The cost of spin 10 in Tm³⁹⁺

In atomic units and in the continuum, 30 electrons around a fixed charge 69 have H = Σ (pᵢ²/2 − 69/rᵢ) + Σ 1/rᵢⱼ, with 435 pairs. E is the lowest energy, and E′ the lowest with 25 spins up and 5 down (total spin at least 10). Bound Δ = E′ − E.

Final and intermediate bounds are rounded outwards (lower ones down, upper ones up), with their coefficients rounded in the safe direction. Percentages come from the printed numbers.

1. Bare shells. Each spin has n² places at −4761/(2n²). Freely filled, the shells hold 2, 8, 18, 2. At spin 10 they hold 1, 4, 9, 11 up and 1, 4 down. Without repulsion,
E ≥ −(4761/2)·(2 + 8/4 + 18/9 + 2/16) = −233289/16 ≥ −14581,
E′ ≥ −(4761/2)·(2 + 8/4 + 9/9 + 11/16) = −433251/32 ≥ −13540.

2. Screened shells. Let v = δ/(e^(δr) − 1). Lowering the centrifugal 1/r² to v² + δv makes −69v solvable (Eckart), with levels −(69/n − nδ/2)²/2 for all ℓ < n. Once n²δ ≥ 138 a level counts as 0, which is higher. The two fillings give at least
S = −(69 − δ/2)² − 4(69/2 − δ)² − 9(23 − 3δ/2)² = −14283 + 966δ − 49δ²/2, if δ ≥ 69/8, which unbinds n = 4 and leaves 2 of the 30 at zero energy;
S′ = −(69 − δ/2)² − 4(69/2 − δ)² − (9/2)(23 − 3δ/2)² = −23805/2 + 1311δ/2 − 115δ²/8, if δ ≥ 69/8, which unbinds n = 4 and leaves 11 of the 30 at zero energy.
A cloud with potential Q(1/r − v) turns p²/2 − 69/r into Q/69 of the screened operator plus 1 − Q/69 of the bare one, and each is filled separately.

3. Onsager's inequality. The kernel (1 − e^(−μr))/r < 1/r is positive definite, and completing its square about a potential u(r)/r with u(0) = 0 gives Σ 1/rᵢⱼ ≥ Σ u(rᵢ)/rᵢ − ½∫(u′² + u″²/μ²)dr − 15μ. For u = Q(1 − rv) the integral term is Q²(δ + δ³/(5μ²))(15 − π²)/36, and (15 − π²)/36 < 1/7. Here and below, the rows show each energy's best Q from a scan of integers, and one other.
Q = 30, μ = 1.5δ: E ≥ (10/23)S − (13/23)·14581 − (900/7 + 900/(35·1.5²) + 30·1.5/2)δ ≥ −14452 + 257.5δ − 10.66δ², at least −12898 for δ = 12.
Q = 35, μ = 1.7δ: E ≥ (35/69)S − (34/69)·14581 − (1225/7 + 1225/(35·1.7²) + 30·1.7/2)δ ≥ −14430 + 277.3δ − 12.43δ², at least −12884 for δ = 11.
Q = 30, μ = 1.5δ: E′ ≥ (10/23)S′ − (13/23)·13540 − (900/7 + 900/(35·1.5²) + 30·1.5/2)δ ≥ −12829 + 122.5δ − 6.25δ², at least −12229 for δ = 9.8.
Q = 34, μ = 1.6δ: E′ ≥ (34/69)S′ − (35/69)·13540 − (1156/7 + 1156/(35·1.6²) + 30·1.6/2)δ ≥ −12734 + 120.9δ − 7.084δ², at least −12219 for δ = 8.7.

4. Trial states. For this bound, take the fillings 1s² 2p⁶ 2s² 3d¹⁰ 3s² 3p⁶ 4f² and 1s² 2p⁶ 2s² 3d⁵ 3s¹ 3p³ 4f⁷ 4s¹ 4p³, which needn't be the atom's own. Average over determinants and drop exchange. By Newton's theorem each pair repels by at most ⟨1/r⟩ of its later member, so each subshell sees a point charge Z* and can be hydrogenic. Within a nodeless one there is a further factor 1 − C(4n, 2n)/16ⁿ, at most 5/8 for 1s, 0.73 for 2p, 0.78 for 3d and 0.81 for 4f. Some combination of hydrogenic 2p, 3p and 4p is orthogonal to the 2p and 3p already chosen, and serves as 4p with energy at most −Z*²/32; likewise for 2s, 3s, 3p and 4s.
1s²: Z* = 69 − 5/16 = 68.6875, energy −2·68.6875²/2 ≤ −4717
2p⁶: Z* = 69 − 2 − 2.5·0.73 = 65.175, energy −6·65.175²/8 ≤ −3185
2s²: Z* = 69 − 8 − 0.5 = 60.5, energy −2·60.5²/8 ≤ −915
3d¹⁰: Z* = 69 − 10 − 4.5·0.78 = 55.49, energy −10·55.49²/18 ≤ −1710
3s²: Z* = 69 − 20 − 0.5 = 48.5, energy −2·48.5²/18 ≤ −261
3p⁶: Z* = 69 − 22 − 2.5 = 44.5, energy −6·44.5²/18 ≤ −660
4f²: Z* = 69 − 28 − 0.5·0.81 = 40.595, energy −2·40.595²/32 ≤ −102
The sum gives E ≤ −11550.
1s²: Z* = 69 − 5/16 = 68.6875, energy −2·68.6875²/2 ≤ −4717
2p⁶: Z* = 69 − 2 − 2.5·0.73 = 65.175, energy −6·65.175²/8 ≤ −3185
2s²: Z* = 69 − 8 − 0.5 = 60.5, energy −2·60.5²/8 ≤ −915
3d⁵ (5↑, 0↓): Z* = 69 − 10 − 2·0.78 = 57.44, energy −5·57.44²/18 ≤ −916
3s¹ (1↑, 0↓): Z* = 69 − 15 = 54, energy −54²/18 = −162
3p³ (3↑, 0↓): Z* = 69 − 16 − 1 = 52, energy −3·52²/18 ≤ −450
4f⁷ (7↑, 0↓): Z* = 69 − 19 − 3·0.81 = 47.57, energy −7·47.57²/32 ≤ −495
4s¹ (1↑, 0↓): Z* = 69 − 26 = 43, energy −43²/32 ≤ −57
4p³ (3↑, 0↓): Z* = 69 − 27 − 1 = 41, energy −3·41²/32 ≤ −157
The sum gives E′ ≤ −11054.

Result: Δ ≥ 11550 − 12219 = −669 and Δ ≤ 12884 − 11054 = 1830. The first says less than the trivial Δ ≥ 0, so these bounds don't exclude spin 10 from the ground state. The interval from 0 to 1830 is 176% as wide as the bare value of Δ, which step 1 puts at 14581 − 13540 = 1041. A numerical mean field gives −12005 and −11407, so Δ ≈ 598 (uncertified).

Second case. The cost of spin 7 in Am⁶⁵⁺. 30 electrons around a fixed charge 95 have H = Σ (pᵢ²/2 − 95/rᵢ) + Σ 1/rᵢⱼ, with 435 pairs. E is the lowest energy, and E′ the lowest with 22 spins up and 8 down (total spin at least 7).

1. Bare shells. Each spin has n² places at −9025/(2n²). Freely filled, the shells hold 2, 8, 18, 2. At spin 7 they hold 1, 4, 9, 8 up and 1, 4, 3 down. Without repulsion,
E ≥ −(9025/2)·(2 + 8/4 + 18/9 + 2/16) = −442225/16 ≥ −27640,
E′ ≥ −(9025/2)·(2 + 8/4 + 12/9 + 8/16) = −315875/12 ≥ −26323.

2. Screened shells. The two fillings give at least
S = −(95 − δ/2)² − 4(95/2 − δ)² − 9(95/3 − 3δ/2)² = −27075 + 1330δ − 49δ²/2, if δ ≥ 95/8, which unbinds n = 4 and leaves 2 of the 30 at zero energy;
S′ = −(95 − δ/2)² − 4(95/2 − δ)² − 6(95/3 − 3δ/2)² = −72200/3 + 1045δ − 71δ²/4, if δ ≥ 95/8, which unbinds n = 4 and leaves 8 of the 30 at zero energy.

3. Onsager's inequality. The kernel (1 − e^(−μr))/r < 1/r is positive definite, and completing its square about a potential u(r)/r with u(0) = 0 gives Σ 1/rᵢⱼ ≥ Σ u(rᵢ)/rᵢ − ½∫(u′² + u″²/μ²)dr − 15μ.
Q = 30, μ = 1.5δ: E ≥ (6/19)S − (13/19)·27640 − (900/7 + 900/(35·1.5²) + 30·1.5/2)δ ≥ −27462 + 257.5δ − 7.737δ², at least −25321 for δ = 17.
Q = 33, μ = 1.6δ: E ≥ (33/95)S − (62/95)·27640 − (1089/7 + 1089/(35·1.6²) + 30·1.6/2)δ ≥ −27444 + 270.2δ − 8.511δ², at least −25300 for δ = 16.
Q = 30, μ = 1.5δ: E′ ≥ (6/19)S′ − (13/19)·26323 − (900/7 + 900/(35·1.5²) + 30·1.5/2)δ ≥ −25611 + 167.5δ − 5.606δ², at least −24360 for δ = 15.
Q = 33, μ = 1.6δ: E′ ≥ (33/95)S′ − (62/95)·26323 − (1089/7 + 1089/(35·1.6²) + 30·1.6/2)δ ≥ −25540 + 171.2δ − 6.166δ², at least −24352 for δ = 14.

4. Trial states.
1s²: Z* = 95 − 5/16 = 94.6875, energy −2·94.6875²/2 ≤ −8965
2p⁶: Z* = 95 − 2 − 2.5·0.73 = 91.175, energy −6·91.175²/8 ≤ −6234
2s²: Z* = 95 − 8 − 0.5 = 86.5, energy −2·86.5²/8 ≤ −1870
3d¹⁰: Z* = 95 − 10 − 4.5·0.78 = 81.49, energy −10·81.49²/18 ≤ −3689
3s²: Z* = 95 − 20 − 0.5 = 74.5, energy −2·74.5²/18 ≤ −616
3p⁶: Z* = 95 − 22 − 2.5 = 70.5, energy −6·70.5²/18 ≤ −1656
4f²: Z* = 95 − 28 − 0.5·0.81 = 66.595, energy −2·66.595²/32 ≤ −277
The sum gives E ≤ −23307.
1s²: Z* = 95 − 5/16 = 94.6875, energy −2·94.6875²/2 ≤ −8965
2p⁶: Z* = 95 − 2 − 2.5·0.73 = 91.175, energy −6·91.175²/8 ≤ −6234
2s²: Z* = 95 − 8 − 0.5 = 86.5, energy −2·86.5²/8 ≤ −1870
3d⁸ (5↑, 3↓): Z* = 95 − 10 − 3.5·0.78 = 82.27, energy −8·82.27²/18 ≤ −3008
3s¹ (1↑, 0↓): Z* = 95 − 18 = 77, energy −77²/18 ≤ −329
3p³ (3↑, 0↓): Z* = 95 − 19 − 1 = 75, energy −3·75²/18 ≤ −937
4f⁷ (7↑, 0↓): Z* = 95 − 22 − 3·0.81 = 70.57, energy −7·70.57²/32 ≤ −1089
4s¹ (1↑, 0↓): Z* = 95 − 29 = 66, energy −66²/32 ≤ −136
The sum gives E′ ≤ −22568.

Result: Δ ≥ 23307 − 24352 = −1045 and Δ ≤ 25300 − 22568 = 2732. The first says less than the trivial Δ ≥ 0, so these bounds don't exclude spin 7 from the ground state. The interval from 0 to 2732 is 207% as wide as the bare value of Δ, which step 1 puts at 27640 − 26323 = 1317. A numerical mean field gives −24004 and −23159, so Δ ≈ 845 (uncertified).